Which solvable potential comes closest to the Morse potential?

In the continuum in three dimensions, H = −∇² + V(r) (ħ = 1, mass ½), with V(r) = 300(12e^(−2r) − 2e^(−r)). With n radial nodes, bound the levels (n = 0, ℓ = 1), (n = 0, ℓ = 2), (n = 1, ℓ = 1) and (n = 2, ℓ = 0) by pointwise comparison with solvable potentials. Errors, in brackets, are relative to the binding energy.

Bounds are rounded outwards (lower ones down, upper ones up). Errors and the gap come from the printed numbers.

Let U be V plus the centrifugal term. If U − W ≥ c everywhere, min–max puts each level above c plus W's level, and U − W ≤ c puts it below. Each c is proved in interval arithmetic, for rounded parameters. Only some of the forms tried are listed. On each side the last is the best, leaving aside any that barely improves on a simpler one. Errors are measured from the middle of the node count's interval.

For n = 0, ℓ = 1, U = 300(12e^(−2r) − 2e^(−r)) + 2/r², and a validated node count gives −19.9505 < E < −19.9504.
- The Coulomb form, W = s(s − 1)/r² − b/r, has the level −b²/(2n + 2s)². With s = 2 and b = 3.24: W = 2/r² − 3.24/r and U − W ≥ −23.7, tightest at r ≈ 2.5. Adding −(3.24/4)² ≈ −0.66 gives E ≥ −24.4 (22%).
- The Morse form, W = α²b²(e^(−2α(r − s)) − 2e^(−α(r − s))), has the level −α²(b − n − ½)² if b > n + ½, on the whole line, which only lowers it. With α = 1, s = 2.49 and b = 4.96: W = 24.6016[e^(−2(r − 2.49)) − 2e^(−(r − 2.49))] and U − W ≥ −0.0753, tightest at r ≈ 2.5. Adding −(1·4.46)² ≈ −19.8916 gives E ≥ −19.967 (0.083%).
- From below, the search found no gain from moving s away from 2 in the Coulomb form.
- Kratzer, with s = 32.2 and b = 802: W = 1004.64/r² − 802/r and U − W ≤ 135.446, tightest at r ≈ 2.6. Adding −(802/64.4)² ≈ −155.088 gives E ≤ −19.64 (1.6%).
- The Pöschl–Teller form, W = α²s(s − 1)/sinh²(αr) − α²b(b + 1) sech²(αr), has the level −α²(b − s − 2n)² if b > s + 2n. With α = 0.49, s = 25.2 and b = 34.5: W = 146.422584/sinh²(0.49r) − 294.062475 sech²(0.49r) and U − W ≤ 0.8539, tightest at r ≈ 3.1. Adding −(0.49·9.3)² ≈ −20.7662 gives E ≤ −19.912 (0.19%).
The gap is 0.28%. This is how far the two best curves lie from U:
r | 2 | 2.3 | 2.6 | 3 | 3.4
probability inside r | 2% | 15% | 46% | 85% | 98%
Morse, below | 0.0757 | 0.0091 | 0.0013 | 0.0239 | 0.0533
Pöschl–Teller, above | 0.0906 | 0.0657 | 0.0380 | 0.0008 | 0.0267

For n = 0, ℓ = 2, U = 300(12e^(−2r) − 2e^(−r)) + 6/r², and a validated node count gives −19.3556 < E < −19.3555.
- Coulomb, with s = 3 and b = 7.26: W = 6/r² − 7.26/r and U − W ≥ −22.1, tightest at r ≈ 2.5. Adding −(7.26/6)² ≈ −1.46 gives E ≥ −23.6 (22%).
- Pöschl–Teller, with α = 0.11, s = 3 and b = 46.3: W = 0.0726/sinh²(0.11r) − 26.498879 sech²(0.11r) and U − W ≥ −0.39, tightest at r ≈ 2.5 and ∞. Adding −(0.11·43.3)² ≈ −22.69 gives E ≥ −23.1 (19%).
- Morse, with α = 1, s = 2.5 and b = 4.9: W = 24.01[e^(−2(r − 2.5)) − 2e^(−(r − 2.5))] and U − W ≥ −0.0252, tightest at r ≈ 2.5. Adding −(1·4.4)² ≈ −19.3600 gives E ≥ −19.386 (0.16%).
- Kratzer, with s = 32.2 and b = 798: W = 1004.64/r² − 798/r and U − W ≤ 134.507, tightest at r ≈ 2.7. Adding −(798/64.4)² ≈ −153.544 gives E ≤ −19.03 (1.7%).
- Pöschl–Teller, with α = 0.5, s = 25.9 and b = 34.8: W = 161.2275/sinh²(0.5r) − 311.46 sech²(0.5r) and U − W ≤ 0.4784, tightest at r ≈ 2.4. Adding −(0.5·8.9)² ≈ −19.8025 gives E ≤ −19.324 (0.16%).

For n = 1, ℓ = 1, U = 300(12e^(−2r) − 2e^(−r)) + 2/r², and a validated node count gives −11.9999 < E < −11.9998.
- Morse, with α = 1, s = 2.49 and b = 4.97: W = 24.7009[e^(−2(r − 2.49)) − 2e^(−(r − 2.49))] and U − W ≥ 0, tightest at r = ∞. Adding −(1·3.47)² ≈ −12.0409 gives E ≥ −12.041 (0.34%).
- Kratzer, with s = 31 and b = 729: W = 930/r² − 729/r and U − W ≤ 118.95, tightest at r ≈ 1.5 and 3.0. Adding −(729/64)² ≈ −129.746 gives E ≤ −10.7 (11%).
- Pöschl–Teller, with α = 0.49, s = 25 and b = 34.2: W = 144.06/sinh²(0.49r) − 289.041984 sech²(0.49r) and U − W ≤ 0.5282, tightest at r ≈ 3.6. Adding −(0.49·7.2)² ≈ −12.4468 gives E ≤ −11.918 (0.68%).

For n = 2, ℓ = 0, U = 300(12e^(−2r) − 2e^(−r)), and a validated node count gives −6.2501 < E < −6.2499.
- Morse, with α = 1, s = 2.48 and b = 5.01: W = 25.1001[e^(−2(r − 2.48)) − 2e^(−(r − 2.48))] and U − W ≥ −0.0036, tightest at r ≈ 4.3. Adding −(1·2.51)² ≈ −6.3001 gives E ≥ −6.304 (0.86%).
- Kratzer, with s = 29.8 and b = 658: W = 858.24/r² − 658/r and U − W ≤ 103.358, tightest at r ≈ 1.4 and 3.3. Adding −(658/63.6)² ≈ −107.0379 gives E ≤ −3.67 (41%).
- Pöschl–Teller, with α = 0.5, s = 25.7 and b = 34.7: W = 158.6975/sinh²(0.5r) − 309.6975 sech²(0.5r) and U − W ≤ 0.0345, tightest at r ≈ 3.9. Adding −(0.5·5)² ≈ −6.2500 gives E ≤ −6.215 (0.56%).

By these comparisons, the step from (n = 0, ℓ = 2) up to (n = 1, ℓ = 1) is between 7.28 and 7.47, which proves their order.